Band bottom of a hexagonal array of quantum dots with plane group p3

A particle in the infinite continuum has H = −∇²/(4π²) + V. The cell is spanned by two unit vectors 120° apart. With centres in fractional coordinates, V = −1.5 in discs of radius 0.2 centred at (1/2, 0.45), (0.55, 0.05) and (0.95, 1/2); and V = 0 elsewhere. Bound its least energy E₀.

Bounds are rounded outwards (lower ones down, upper ones up), and each term in a sum's upper bound is rounded up. Percentage widths come from the printed numbers.

The discs fill f = 3×π×0.2²/(√3/2) ≈ 0.43531 of the cell. So ⟨V⟩ ≈ −0.65297, its variance is σ² ≈ 0.5531, and −1.5 ≤ E₀ ≤ −0.652. Wave vectors are listed in the reciprocal basis, so exp(2πi G·r) is periodic for integers G = (h, j), and |G|² = (4/3)[h² + hj + j²]. The ground state is periodic, and every wave but the constant has kinetic energy t = |G|² ≥ 4/3. Temple's bound is ⟨V⟩ − σ²/(4/3 − 1.5 − ⟨V⟩) ≥ −1.80, no better than min V. Capping all those t at 4/3 lowers H to 4/3 + V minus 4/3 times the projector on the constant. So E is a lower bound if 4/3 + V − E is positive, with harmonic mean at least 4/3. At E = −1.021 that mean is 1/(0.43531/(4/3 − 0.479) + 0.56469/(4/3 + 1.021)) ≈ 1.3344.

The Fourier coefficients are V(G) = V f F S, where F = 2J₁(x)/x at x = 2π|G| × radius, and S is the mean of exp(−2πi G·r) over the centres. Let w sum |V(G)|² over a set of equivalent G, so that by Parseval the w total σ². Off the constant, H ≥ t − 1.5, so by the Schur complement any E below −1/6 with Σ w/(t − 1.5 − E) ≤ ⟨V⟩ − E is a lower bound. Try E = −0.98, with F and w calculated from unrounded values:

G | count | t | x | F | S | w | w/(t − 0.52) ≤
(1, 0) | 6 | 4/3 | 1.45 | 0.759 | −0.333 + 0.206i | 0.2262 | 0.2782
(1, 1) | 6 | 4 | 2.51 | 0.393 | −0.270 + 0.196i | 0.04389 | 0.0127
(2, 0) | 6 | 16/3 | 2.90 | 0.258 | 0.873 | 0.1299 | 0.0270
(1, 2) | 6 | 28/3 | 3.84 | −0.002 | −0.149 + 0.177i | 3.27×10⁻⁷ | 0.0001
(2, 1) | 6 | 28/3 | 3.84 | −0.002 | −0.391 − 0.569i | 2.92×10⁻⁶ | 0.0001
(3, 0) | 6 | 12 | 4.35 | −0.087 | −0.333 + 0.539i | 0.00772 | 0.0007
(2, 2) | 6 | 16 | 5.03 | −0.131 | 0.642 + 0.075i | 0.0185 | 0.0012
(1, 3) | 6 | 52/3 | 5.23 | −0.132 | −0.224 + 0.484i | 0.0126 | 0.0008
(3, 1) | 6 | 52/3 | 5.23 | −0.132 | 0.018 + 0.150i | 0.00102 | 0.0001

The remaining 0.1133, or 20% of σ², has t ≥ 64/3 and adds at most 0.0055. The total, 0.3264, is under ⟨V⟩ − E ≥ 0.3270, so E₀ ≥ −0.98, which beats −1.021.

In real space, cut out a disc of radius 0.213 around each dot, with a free (Neumann) wall, which can only lower the energy. These don't overlap, and H ≥ 0 between them. At E = −1.329 the radial solution J₀(qr) has q ≈ 2.598, no node, and u′/u ≈ −0.699 at r = 0.2. The outer solution, with decay rate 7.243 and no slope at the wall, has the lower value −0.702 there. Joined, they make a positive u with Hu ≥ Eu, so E₀ ≥ −1.329, which is no better than −0.98.

Now keep all waves below t = Λ, and write [g] for a function's matrix in them. Schur's bound subtracts ([V²] − [V]²)/(Λ − 1.5 − E) from [V]. Capping the kinetic energy at Λ replaces [V] by [1/(Λ + V − E)]⁻¹ − Λ + E, since a positive g is at least [1/g]⁻¹. Either way, E is a lower bound if t plus that matrix has no eigenvalue below E.

waves | Λ | Ritz (upper) | Schur | capped | width/(⟨V⟩ − E₀) | time
1 | 4/3 | −0.65 | −1.20 | −1.03 | 197% | 4 ms
7 | 4 | −0.805 | −0.917 | −0.892 | 45% | 4 ms
19 | 28/3 | −0.840 | −0.862 | −0.860 | 10% | 5 ms
73 | 28 | −0.8443 | −0.8486 | −0.8485 | 2.2% | 22 ms
199 | 76 | −0.8451 | −0.8463 | −0.8463 | 0.62% | 0.2 s
595 | 676/3 | −0.84551 | −0.84570 | −0.84570 | 0.099% | 2.3 s

So −0.84570 ≤ E₀ ≤ −0.84551. From 73 waves on, the width falls about as Λ^−1.5. The Ritz state has kinetic energy 0.16, and 67% of its weight in the discs, which fill 44%.

Second-order perturbation theory has Σw/t ≈ 0.1697 + 0.0110 + 0.0244 + 4×10⁻⁸ + 3×10⁻⁷ + 0.0006 + 0.0012 + 0.0007 + 0.0001, plus at most 0.0054. Its energy, in [−0.867, −0.860], is provably too low.

At other strengths:

V scaled by | ⟨V⟩ | capped, one wave | E₀ from 199 waves
−1 | 0.653 | 0.350 | [0.4633, 0.4640]
0.25 | −0.163 | −0.190 | [−0.1764, −0.1762]
1 | −0.653 | −1.021 | [−0.8463, −0.8451]
4 | −2.612 | −5.322 | [−4.483, −4.469]